Is there a gap in a qubit chain with the move 001 ↔ 010?

Each site of an infinite chain has the states |0⟩, |1⟩, and H = Σhᵢ, where hᵢ acts on 3 consecutive sites as P₁ + (1/2)P₂, with orthogonal projectors on
P₁: |001⟩ − 2|010⟩
P₂: the span of |011⟩, |100⟩
Bound Δ, the infimum of the positive spectrum over all finite defects and domain walls between zero-energy states.

All bounds are rounded outwards (lower ones down, upper ones up). The percentage width comes from the printed bounds, as does the percentage after “at least”, which is rounded down.

The moves conserve the count N(1). Up to period 3, the repeating patterns on which no term acts are 0 and 1.

Upper bounds. H maps a finite defect in such patterns only to other shapes and positions of it, and any positive level among these is at least Δ (z is the Bloch phase per step, tried at ±1). A search of hundreds of defects for low levels gave these examples:
- …111 00 111… and …111 010 111… form a closed class, which stays in place. On it 10H = [[12,−4], [−4,13]]. Here the lowest level is (25 − √65)/20 ≤ 0.8469.
- …000 1 000… only hops, in steps of 1. On it 10H = 15 − 4z − 4z⁻¹. At z = 1 this is 7/10.
- …111 000… cannot move. On it H = 1/2.

On 4 sites, h₁+h₂ splits the strings on which it acts into connected classes:
0001 0010 0100: [[2,−4,0], [−4,10,−4], [0,−4,13]]/10, characteristic polynomial 50x³ − 125x² + 72x − 1, eigenvalues 0.0142, 0.869, 1.62
0011 0101 (and 1 more with this spectrum): [[7,−4], [−4,8]]/10, characteristic polynomial 10x² − 15x + 4, eigenvalues (15 − √65)/20, (15 + √65)/20
0110 (and 4 more with this spectrum): 1/2

On 5 sites, h₁+h₂+h₃ has these classes:
00001 00010 00100 01000: [[2,−4,0,0], [−4,10,−4,0], [0,−4,15,−4], [0,0,−4,13]]/10, characteristic polynomial 100x⁴ − 400x³ + 503x² − 202x + 3, eigenvalues 0.0154, 0.813, 1.23, 1.94
00011 00101 00110 01001 01010: [[7,−4,0,0,0], [−4,10,0,−4,0], [0,0,7,0,−4], [0,−4,0,15,−4], [0,0,−4,−4,16]]/10, characteristic polynomial (2x − 3)(2500x⁴ − 10000x³ + 12725x² − 6225x + 1016), eigenvalues 0.359, 0.531, 1.02, 3/2, …
00111 01011: [[7,−4], [−4,13]]/10, eigenvalues 1/2, 3/2
01100: 1
01101 (and 8 more with this spectrum): 1/2
10001 10010 10100: [[7,−4,0], [−4,15,−4], [0,−4,13]]/10, eigenvalues 1/2, 11/10, 19/10
10011 10101: [[6,−2], [−2,4]]/5, characteristic polynomial 5x² − 10x + 4, eigenvalues (5 − √5)/5, (5 + √5)/5
11001 11010: [[7,−4], [−4,8]]/10, characteristic polynomial 10x² − 15x + 4, eigenvalues (15 − √65)/20, (15 + √65)/20

A short certificate, checked exactly, is M = 0.9{h₁,h₂} + 0.1{h₂,h₃} + {h₁,h₃} + ΣᵢΣ_P aᵢ(P) g(P) Pᵢ ≥ 0, where h = Σg(P) P:
projector | g | a₁, a₂, a₃ | g − Σa
P₁ | 1 | −0.2, 0.25, 0.55 | 0.4
P₂ | 1/2 | 0.03, 0.01, 0.06 | 0.4
The anticommutators have total weight 1 at each distance up to 2, as in H², and farther terms commute and have products ≥ 0. So the translates of M add up to at most H² − 0.4H, and Δ ≥ 0.4.

Lower bounds. Let εₘ be the least nonzero level of m consecutive terms with open ends. Terms more than 2 apart commute, so their products are ≥ 0, and ‖h‖ ≤ 1. Squaring the block and adding its translates, as Knabe did, then gives Δ ≥ (mεₘ − 2²)/(m − 2), which no length below makes positive. More flexibly, a semidefinite program makes Σᵢⱼhᵢhⱼ/(m − |i − j|) − γΣhᵢ/m + Y⊗1 − 1⊗Y ≥ 0 on the block, where Y acts on the excited states of m − 1 terms, within each class of strings that they connect. Over all translates Y cancels and only distant products are missing, so H² ≥ γH and Δ ≥ γ.
m | largest matrix | εₘ ≥ | in the class of | unknowns in Y | γ | seconds
3 | 5 | 0.0154 | 00001 | 17 | 0.482 | 0.04
4 | 9 | 0.0155 | 000001 | 50 | 0.499999 | 0.08
5 | 14 | 0.0155 | 0000001 | – | not run | 0.02
6 | 28 | 0.0155 | 00000001 | – | not run | 0.03
7 | 48 | 0.0155 | 000000001 | – | not run | 0.06
8 | 90 | 0.0155 | 0000000001 | – | not run | 0.1
9 | 165 | 0.0155 | 00000000001 | – | not run | 0.2

What mattered at m = 4. Each version of that inequality is limited by a worst block state (uncertified), whose products at distance 0, 1, … add up to about the best γ, in units of its energy. With Y = 0 it has <1, 3, 47, 50% of its energy on successive terms, whereas Y forces equal shares.
version | % of its energy in the leading parts of h | products by distance | γ
Y = 0 | P₁: 54, P₂: 46 | 0.771, −1.079, 0.127, ≈0 | none
no products beyond distance 2 | P₂: 97, P₁: 3 | 0.516, −0.001, −0.019 | 0.4955
full | P₂: 100 | 0.500, ≈0, ≈0, ≈0 | 0.499999

So 0.499999 ≤ Δ ≤ 1/2, a width of under 0.001% of the upper bound. The level ε₉ ≤ 0.0156, with ≈0, ≈0, ≈0, ≈0, ≈0, <1, 4, 42, 54% of its energy on successive terms, lies at least 96% below Δ: the ends put it inside the bulk gap.